Classical Heisenberg spins on the chain of face-sharing octahedra, with J₁, J₁′, J₂ and J₃

The infinite chain of face-sharing octahedra has sites (0,1,0), (1,2,0), (1,0,1), (0,2,1), (0,0,2), (1,1,2), repeated with period (2,0,0), with metric R² = 2x² + y² + yz + z². Each site has a classical unit vector S in three dimensions, and H = Σ J Sᵢ·Sⱼ, counting each pair once, with couplings labelled by symmetry class.

class | R² | example | pairs per site
1 | 3 | (0,1,0) to (1,0,1) | 2
1′ | 3 | (0,1,0) to (0,0,2) | 1
2 | 6 | (1,2,0) to (0,0,2) | 1
3 | 8 | (0,1,0) to (2,1,0) | 1

Bound the ground-state energy per site, E₀, for (J₁, J₁′, J₂, J₃) = (−6, 2, 1, −1), (−5, 2, 2, 2), (3, 3, 1, 1) and (10, −5, 2, 2).

Decimal bounds are rounded outwards (lower ones down, upper ones up). The field that saturates the spins is rounded up, and gaps come from the printed bounds.

The Luttinger–Tisza method relaxes |S| = 1 on every site to ⟨|S|²⟩ = 1 on average. The energy is then a quadratic form in Fourier modes, so E₀ ≥ min λ(k), where λ is the lowest eigenvalue of Λ = ½ Σ J e^(ik·r), summed over the separations r from one sublattice to another. Here k·r = ux, and the sublattices are those of (0,1,0), (1,0,1), (0,0,2), (1,2,0), (0,2,1) and (1,1,2). The nonzero upper entries are
Λ₁₁ = Λ₂₂ = Λ₃₃ = Λ₄₄ = Λ₅₅ = Λ₆₆ = J₃ cos 2u
Λ₁₂ = Λ₁₄ = Λ₂₃ = Λ₃₆ = Λ₄₅ = Λ₅₆ = J₁ cos u
Λ₁₃ = Λ₁₅ = Λ₂₄ = Λ₂₆ = Λ₃₅ = Λ₄₆ = (1/2)J₁′
Λ₁₆ = Λ₂₅ = Λ₃₄ = J₂ cos u

Symmetric points of the zone, with some exact eigenvalues, are:
k₁ = 0°: J₁′ + J₃ − 2J₁ − J₂, (2J₁ − J₁′ − 2J₂ + 2J₃)/2 (×2), (2J₂ + 2J₃ − 2J₁ − J₁′)/2 (×2), 2J₁ + J₁′ + J₂ + J₃
k₂ = 90°: (−J₁′ − 2J₃)/2 (×4), J₁′ − J₃ (×2)

For (−6, 2, 1, −1), in terms of each class's mean C = ⟨Sᵢ·Sⱼ⟩, the energy per site is E = −12C₁ + 2C₁′ + C₂ − C₃ ≥ −16. A squared sum of the spins a, b, c, … of a cluster is never negative, and averaging it over the cluster's symmetry images constrains these means. Brackets give the classes of its pairs. Elaborate squares can do better than simple ones, but are listed only where they match the best bound from λ.
On the square a (0,1,0), b (1,2,0), c (0,0,2), d (1,1,2) [ab, cd in class 1; ac, bd in 1′; ad, bc in 2], ⟨|b + c − a − d|²⟩ = 4 − 4C₁ − 4C₁′ + 4C₂, so L₁ = 1 − C₁ − C₁′ + C₂ ≥ 0.
On the tetrahedron a (0,1,0), b (1,2,0), c (1,0,1), d (0,0,2) [ab, ac, cd in 1; ad, bc in 1′; bd in 2], ⟨|2a − b − 2c + d|²⟩ = 10 − 16C₁ + 8C₁′ − 2C₂, so L₂ = 5 − 8C₁ + 4C₁′ − C₂ ≥ 0. So E + 10 = 2L₁ + L₂ + 2(1 − C₁) + (1 − C₃) ≥ 0.
In floating point, λ = −10, 0 at the symmetric points. The least found is −10, at k₁.
Collinear spins at azimuth k·r + φ on the site at r (one φ for each sublattice), with k = 0°, φ = (0°, 0°, 0°, 0°, 0°, 0°), all at polar angle 90° (as whenever none is given), have C = (1, 1, 1, 1) and E = −10. So E₀ = −10. Relative to the size of the upper bound, the gaps were 60% (bonds) and 0 (squares).

For (−5, 2, 2, 2), E = −10C₁ + 2C₁′ + 2C₂ + 2C₃ ≥ −16.
On a (0,1,0), b (−1,0,1), c (1,0,1), d (0,2,1), e (0,0,2) [ab, ac, be, ce in 1; ad, ae, de in 1′; bd, cd in 2; bc in 3], L₃ = ⟨|b + c + d − a − e|²⟩ = 5 − 8C₁ − 2C₁′ + 4C₂ + 2C₃ ≥ 0.
On the regular octahedron a (0,1,0), b (1,2,0), c (1,0,1), d (0,2,1), e (0,0,2), f (1,1,2) [ab, ac, bd, ce, df, ef in 1; ad, ae, bc, bf, cf, de in 1′; af, be, cd in 2], ⟨|a − b − c + d + e − f|²⟩ = 6 − 12C₁ + 12C₁′ − 6C₂, so L₄ = 1 − 2C₁ + 2C₁′ − C₂ ≥ 0.
On (0,1,0), (0,2,1), (0,0,2) [all pairs in class 1′], ⟨|a + b + c|²⟩ = 3 + 6C₁′, so L₅ = 1 + 2C₁′ ≥ 0.
On the tetrahedron a (0,1,0), b (−1,0,1), c (1,0,1), d (0,0,2) [ab, ac, bd, cd in 1; ad in 1′; bc in 3], ⟨|b + c − a − d|²⟩ = 4 − 8C₁ + 2C₁′ + 2C₃, so L₆ = 2 − 4C₁ + C₁′ + C₃ ≥ 0. So E + 25/4 = (3/4)L₃ + L₄ + (1/2)L₅ + (1/2)L₆ ≥ 0.
Here λ = −6, −3 at the symmetric points. The least found is −6.0625, at k = 29°. A grid of N steps along each reciprocal period misses at most B(2π/N)²/8, where B sums bounds on Λ's second derivatives in those phases. With B = 5, the grids N = 8, 64, 8192 (refined only where needed, in interval arithmetic) have the least λ = −6.0529, −6.0623, −6.0625, and so prove E₀ ≥ −6.44, −6.0684, −6.0626.
Coplanar spins with k = 29°, φ = (0°, −60°, −120°, 60°, 120°, 180°) have C = (0.4373, −1/2, −0.8746, 0.5299) and E ≤ −6.0624. So −6.0626 ≤ E₀ ≤ −6.0624. The gaps were 164% (bonds), 3.1% (squares) and 0.0033% (Luttinger–Tisza, all from the grid and rounding). The lower bound used only ⟨|S|²⟩ = 1, so it holds for every mode. The uniform mode has eigenvalue −4, so at magnetization M, E ≥ −6.0626 + 2.0626M², and a field h ≥ 4.13, which adds −hM, saturates the spins.

For (3, 3, 1, 1), E = 6C₁ + 3C₁′ + C₂ + C₃ ≥ −11.
On the sites of L₆, ⟨|a + b + c + d|²⟩ = 4 + 8C₁ + 2C₁′ + 2C₃, so L₇ = 2 + 4C₁ + C₁′ + C₃ ≥ 0.
On the sites of L₄, ⟨|a + b + c + d + e + f|²⟩ = 6 + 12C₁ + 12C₁′ + 6C₂, so L₈ = 1 + 2C₁ + 2C₁′ + C₂ ≥ 0. So E + 3 = L₇ + L₈ ≥ 0.
Here λ = −3, −5/2 at the symmetric points. The least found is −3, at k₁.
Coplanar spins with k = 60°, φ = (0°, −120°, 120°, 120°, −120°, 0°) have C = (−1/4, −1/2, 1/2, −1/2) and E = −3. So E₀ = −3. The gaps were 267% (bonds) and 0 (squares).

For (10, −5, 2, 2), E = 20C₁ − 5C₁′ + 2C₂ + 2C₃ ≥ −29. Better, E + 25 = 2L₇ + 12(1 + C₁) + 7(1 − C₁′) + 2(1 + C₂) ≥ 0.
Here λ = −25, −7 at the symmetric points. The least found is −25, at k₁.
Collinear spins with k = 0°, φ = (0°, 180°, 0°, 180°, 0°, 180°) have C = (−1, 1, −1, 1) and E = −25. So E₀ = −25. The gaps were 16% (bonds) and 0 (squares).